Sturm sequences for a spin 3 with anisotropy in a tilted field

A spin 3 has H = D(Sᶻ)² + bSᶻ − 2hSˣ. Enclose the two lowest levels E₀ and E₁ for
  (a) D = 1, b = −6, h = 2
  (b) D = 2, b = −6, h = 1
  (c) D = 3, b = 1, h = 2
  (d) D = −2, b = 8, h = 3

Bounds are rounded outwards (lower ones down, upper ones up), and square roots are rounded up. Percentages come from the rounded numbers as printed, and are rounded up.

(a) In the states with Sᶻ = k − 3, for k = 0 to 6, H is tridiagonal, and the squared element from k to k + 1 is cₖ = h²(k + 1)(6 − k). The diagonal is d = (27, 16, 7, 0, −5, −8, −9), and c = (24, 40, 48, 48, 40, 24). With √c ≤ (4.9, 6.4, 7, 7, 6.4, 4.9), Gershgorin gives E₀ ≥ −19.3. Gaussian elimination writes H − E as a sum of squares, weighted by the pivots q₀ = d₀ − E and qₖ₊₁ = dₖ₊₁ − E − cₖ/qₖ. By Sylvester's law of inertia, as many are negative as there are levels below E. They are exact fractions, shown rounded:
E | pivots (rounded) | levels below E
−16.4 | 43.40, 31.85, 22.14, 14.23, 8.03, 3.42, 0.38 | 0
−16.3 | 43.30, 31.75, 22.04, 14.12, 7.90, 3.24, −0.11 | 1
−10.1 | 37.10, 25.45, 15.53, 7.01, −1.75, 24.98, 0.14 | 1
−10 | 37.00, 25.35, 15.42, 6.89, −1.97, 22.31, −0.08 | 2
So −16.4 < E₀ < −16.3 and −10.1 < E₁ < −10. E₁ − E₀ is 6.3 to within 1.6%.

(b) The diagonal is d = (36, 20, 8, 0, −4, −4, 0), and c = (6, 10, 12, 12, 10, 6). With √c ≤ (2.5, 3.2, 3.5, 3.5, 3.2, 2.5), Gershgorin gives E₀ ≥ −10.7.
E | pivots (rounded) | levels below E
−8.4 | 44.40, 28.26, 16.05, 7.65, 2.83, 0.87, 1.49 | 0
−8.3 | 44.30, 28.16, 15.94, 7.55, 2.71, 0.61, −1.54 | 1
−3.7 | 39.70, 23.55, 11.28, 2.64, −4.85, 1.76, 0.29 | 1
−3.6 | 39.60, 23.45, 11.17, 2.53, −5.15, 1.54, −0.29 | 2
So −8.4 < E₀ < −8.3 and −3.7 < E₁ < −3.6. E₁ − E₀ is 4.7 to within 2.2%.

(c) The diagonal is d = (24, 10, 2, 0, 4, 14, 30), and c = (24, 40, 48, 48, 40, 24). With √c ≤ (4.9, 6.4, 7, 7, 6.4, 4.9), Gershgorin gives E₀ ≥ −14.
E | pivots (rounded) | levels below E
−9.4 | 33.40, 18.68, 9.26, 4.22, 2.01, 3.54, 32.62 | 0
−9.3 | 33.30, 18.58, 9.15, 4.05, 1.46, −4.19, 45.03 | 1
−0.6 | 24.60, 9.62, −1.56, 31.45, 3.07, 1.59, 15.47 | 1
−0.5 | 24.50, 9.52, −1.70, 28.71, 2.83, 0.36, −36.84 | 2
So −9.4 < E₀ < −9.3 and −0.6 < E₁ < −0.5. E₁ − E₀ is 8.8 to within 1.2%.

(d) The diagonal is d = (−42, −24, −10, 0, 6, 8, 6), and c = (54, 90, 108, 108, 90, 54). With √c ≤ (7.4, 9.5, 10.4, 10.4, 9.5, 7.4), Gershgorin gives E₀ ≥ −49.4.
E | pivots (rounded) | levels below E
−45 | 3.00, 3.00, 5.00, 23.40, 46.38, 51.06, 49.94 | 0
−44.9 | 2.90, 2.28, −4.59, 68.45, 49.32, 51.08, 49.84 | 1
−27.4 | −14.60, 7.10, 4.72, 4.53, 9.54, 25.96, 31.32 | 1
−27.3 | −14.70, 6.97, 4.39, 2.72, −6.40, 49.37, 32.21 | 2
So −45 < E₀ < −44.9 and −27.4 < E₁ < −27.3. E₁ − E₀ is 17.6 to within 0.6%.